Bosons with pair hopping on the stacked triangular lattice at filling 1

Each site of the infinite stacked triangular lattice (triangular layers directly above one another) holds any number of bosons, n = b†b. A site has 6 in-plane bonds and 2 interlayer bonds.
H = −Σ_in-plane K_ij − 0.1 Σ_interlayer K_ij + Σ u_i, with K_ij = b_i†b_j + (1/8)b_i†²b_j² + h.c. and u = (5/2)n(n − 1).
Bound e, the lowest energy per site at mean density ⟨n⟩ = 1.

Bounds and percentage ranges are rounded outwards (lower ends down, upper ends up), and the tail's coefficients down. Gaps and other percentages come from the printed numbers.

Anderson's bound writes H as a sum of overlapping cluster Hamiltonians h, each at least its lowest level. A chemical potential handles the density: replacing u by v = u + 3n shifts e by 3. Each h conserves N = Σ n, so small N can be diagonalized (levels at or near the minimum are rounded down, to certified floors). For the tail of large N, h is bounded by a sum of one-site floors, since K_ij ≤ κ_i + κ_j with κ = (7/8)n + (1/8)n².
An in-plane bond has h = −K₁₂ + (5/31)(v₁ + v₂). On |1, 1⟩, |2, 0⟩ (symmetrized) it is [30/31, −2; −2, 189/124]. For N = 0…4 the lowest levels are 0, −0.516, −0.7733, −0.755, −0.46. For whole n the floor is (69/248)n² − (197/248)n ≥ 0.6n − 1.6791 on each end, so h ≥ 0.6N − 3.3582, which is at least −0.3582 from N = 5 on.
An interlayer bond has 0.1 times the h of an in-plane bond.
So e ≥ −3 + 3 × (−0.7733) − 0.0774 ≥ −5.398.

For the star of bonds around a site, let h be 0.53u + 1.58n at the centre, plus the mean of 0.45u + 1.72n − 3K over its 6 in-plane neighbours, plus the mean of 0.02u + 0.06n − 0.1K over its 2 interlayer neighbours. For N = 0…11 the lowest levels are 0, −0.454, −0.793, −1.05, −1.241, −1.375, −1.459, −1.503, −1.5212, −1.519, −1.498, −1.459, and none is below −1.403 from there to N = 25. For whole n the floor is 0.9375n² − 2.4575n ≥ 0.2n − 1.72 on the centre, 0.125n² − (203/600)n ≥ 0.2n − 173/300 on each of 6 tips and 0.01875n² − 0.03875n ≥ 0.2n − 0.7575 on each of 2 tips, so h ≥ 0.2N − 6.695, which is at least −1.495 from N = 26 on. The stars add up to H with u replaced by u + 3.36n, so e ≥ −3.36 − 1.5212 ≥ −4.882.

Trial states bound e from above. The best Gutzwiller product of one-site states that was found has probabilities P(0), P(1), … ≈ 0.305, 0.447, 0.198, 0.043, 0.006, 0.001, <0.001, … with |⟨b⟩| = 0.99. From its unrounded amplitudes, on-site energy 1.8453 and hopping −6.5732 give e ≤ −4.727. Products of clusters of 2 sites, holding 1/6 of the in-plane bonds, give −4.731. Those of 3 sites, holding 1/3 of the in-plane bonds, give −4.736. Those of 4 sites, holding 5/12 of the in-plane bonds, give −4.739.

In the table, a cluster's bonds first have equal weights within a class, each with its share of its ends. Then each u, n and bond gets its own weight. The chemical potential is optimized for every entry. Sectors up to the listed N (lower for a row's smaller clusters) are certified one by one, on symmetric states, which hold the lowest level by Perron–Frobenius. An asterisk means that the tail's floor is reached, so a higher N could do better. Gaps from the reweighted bounds to −4.739 are relative to T = 6.56, the size of the hopping energy in the cluster product.
clusters | sites | N ≤ | states in the largest sector | e ≥ (equal) | e ≥ (reweighted) | gap | seconds
bonds | 2, 2 | 24 | 13 | −5.398 | −5.398 | 10% | 0.2
triangles + interlayer bonds | 3, 2 | 8 | 10 | −5.168 | −5.164 | 6.5% | 0.07
two triangles on one bond + interlayer bonds | 4, 2 | 10 | 91 | −5.062 | −5.052 | 4.8% | 0.2
stars | 9 | 27 | 87883 | −4.879 | −4.878* | 2.1% | 93

For the stars, leaving the weights of n or of u unoptimized gives −4.878 or −4.879. With all weights free, also making equivalent sites agree on every P(n) up to n = 4 gives −4.876. Thus −4.876 ≤ e ≤ −4.739, and the Gutzwiller bound is too high by 0.18% to 2.3% of T.

With the hopping scaled by s, using reweighted two triangles on one bond + interlayer bonds:
s | e ≥ | Gutzwiller e ≤ | its largest |⟨b⟩|
1/4 | −0.532 | −0.284 | 0.80
1/2 | −1.885 | −1.578 | 0.94
3/4 | −3.436 | −3.110 | 0.97
5/4 | −6.697 | −6.389 | 0.99
As e is concave in s, the true hopping energy at s = 1 is at least (−6.697 + 4.739)/0.25 = −7.832 and at most (−4.739 + 1.885)/0.5 = −5.708.